15 free fermions in a floor plan of twelve rectangles

· · A · ·
B C D E F
G H I J ·
K · L · ·

The lettered columns are 2, 1, 3, 1 and 2 wide, and the rows, from the top, 1, 1, 1 and 2 high. Spinless fermions fill the lowest 15 levels λₙ of the continuum −∇² in their union, which has hard walls. Bound each level and the total energy. Do these levels obey Pólya's conjecture?

Bounds are rounded outwards (lower ones down, upper ones up), and the levels' ratios to Pólya's bound are rounded down. Gaps and percentages come from the printed bounds.

With area 29, the Li–Yau bound on the sum is 2π×15²/29 ≥ 48.74. Cutting the region into rectangles, and freeing each side that isn't entirely wall, lowers every level. A rectangle's levels are π² times the sum of (half-waves/length)² along x and y:

piece | size | hard on | levels/π²
ADI | 3×3 | top | 0 + (1/6)² = 1/36; (1/3)² + (1/6)² = 5/36; 0 + (1/2)² = 1/4; (1/3)² + (1/2)² = 13/36; (2/3)² + (1/6)² = 17/36; 0 + (5/6)² = 25/36; (2/3)² + (1/2)² = 25/36; too high: (1/3)² + (5/6)² = 29/36
BCGH | 3×2 | left, top | (1/6)² + (1/4)² = 13/144; (1/2)² + (1/4)² = 5/16; (1/6)² + (3/4)² = 85/144; too high: (5/6)² + (1/4)² = 109/144
EJ | 1×2 | bottom, top | 0 + (1/2)² = 1/4; too high: 0 + 1 = 1
F | 2×1 | right, bottom, top | too high: (1/4)² + 1 = 17/16
K | 2×2 | left, right, bottom | (1/2)² + (1/4)² = 5/16; too high: (1/2)² + (3/4)² = 13/16
L | 3×2 | left, right, bottom | (1/3)² + (1/4)² = 25/144; (2/3)² + (1/4)² = 73/144; (1/3)² + (3/4)² = 97/144; too high: (2/3)² + (3/4)² = 145/144

Hard partitions raise every level:

piece | size | levels/π²
ADIL | 3×5 | (1/3)² + (1/5)² = 34/225; (1/3)² + (2/5)² = 61/225; (1/3)² + (3/5)² = 106/225; (2/3)² + (1/5)² = 109/225; (2/3)² + (2/5)² = 136/225; (1/3)² + (4/5)² = 169/225; (2/3)² + (3/5)² = 181/225; 1 + (1/5)² = 26/25; (2/3)² + (4/5)² = 244/225; (1/3)² + 1 = 10/9; too high: 1 + (2/5)² = 29/25
BCGH | 3×2 | (1/3)² + (1/2)² = 13/36; (2/3)² + (1/2)² = 25/36; (1/3)² + 1 = 10/9; too high: 1 + (1/2)² = 5/4
EF | 3×1 | (1/3)² + 1 = 10/9; too high: (2/3)² + 1 = 13/9
J | 1×1 | too high: 1 + 1 = 2
K | 2×2 | (1/2)² + (1/2)² = 1/2; too high: (1/2)² + 1 = 5/4

Crouzeix–Raviart levels μₙ on triangles of diameter at most h give 1/λₙ ≤ 1/μₙ + (0.1893h)² (Liu). This proves λ₂₁ ≥ 12, which lets the Lehmann–Goerisch method turn 20 piecewise polynomial Ritz functions into lower bounds. Level by level, there are four lower bounds and two upper ones:

n | ≥ cut | ≥ enclosing 9×5 box | ≥ Liu | ≥ Lehmann | ≤ Ritz | ≤ partitioned
1 | 0.27 | 0.51 | 1.14 | 1.1588 | 1.1589 | 1.50
2 | 0.89 | 0.88 | 2.32 | 2.3525 | 2.3526 | 2.68
3 | 1.37 | 1.49 | 2.53 | 2.5545 | 2.5547 | 3.57
4 | 1.71 | 1.70 | 3.02 | 3.0655 | 3.0656 | 4.65
5 | 2.46 | 2.06 | 4.03 | 4.0670 | 4.0671 | 4.79
6 | 2.46 | 2.34 | 4.43 | 4.4733 | 4.4734 | 4.94
7 | 3.08 | 2.67 | 5.10 | 5.1743 | 5.1744 | 5.97
8 | 3.08 | 3.44 | 5.39 | 5.4685 | 5.4687 | 6.86
9 | 3.56 | 3.52 | 6.27 | 6.3642 | 6.3644 | 7.42
10 | 4.66 | 3.67 | 7.18 | 7.2933 | 7.2934 | 7.94
11 | 5.00 | 4.04 | 7.32 | 7.4474 | 7.4475 | 10.27
12 | 5.82 | 4.62 | 7.68 | 7.8074 | 7.8076 | 10.71
13 | 6.64 | 4.64 | 8.32 | 8.5010 | 8.5016 | 10.97
14 | 6.85 | 4.78 | 9.38 | 9.6063 | 9.6079 | 10.97
15 | 6.85 | 5.50 | 10.03 | 10.2760 | 10.2787 | 10.97

Below, bracketing sums the cut and partitioned columns, and the finer Liu row and the last row sum theirs. The other rows are separate runs. Rows with a polynomial degree use Lehmann–Goerisch and Ritz, on meshes that are plain or graded towards the re-entrant corners. Liu's totals are compared with the last upper bound.

method | size | total ≥ | total ≤ | gap/upper | time
bracketing | 6 and 5 pieces | 54 | 105 | 49% | –
Liu, h = 0.79 | 426 edges | 69.41 | – | 19% | 60 ms
Liu, h = 0.20 | 7176 edges | 84.14 | – | 1.7% | 0.9 s
degree 2 | 123 functions | no bound, as Ritz value 20 is 13.90 | 91.41 | – | 10 ms
degree 3 | 298 functions | 74.2 | 86.4 | 14% | 40 ms
degree 3, graded | 910 functions | 80.4 | 86.0 | 6.5% | 90 ms
degree 5, graded | 4356 functions | 85.6100 | 85.6165 | 0.0076% | 0.4 s

Pólya's λₙ ≥ 4πn/29 holds for all 15: in order, the levels are at least 2.67, 2.71, 1.96, 1.76, 1.87, 1.72, 1.70, 1.57, 1.63, 1.68, 1.56, 1.50, 1.50, 1.58, 1.58 times as high. Summed, it would give 51.99, or 61% of the last upper bound.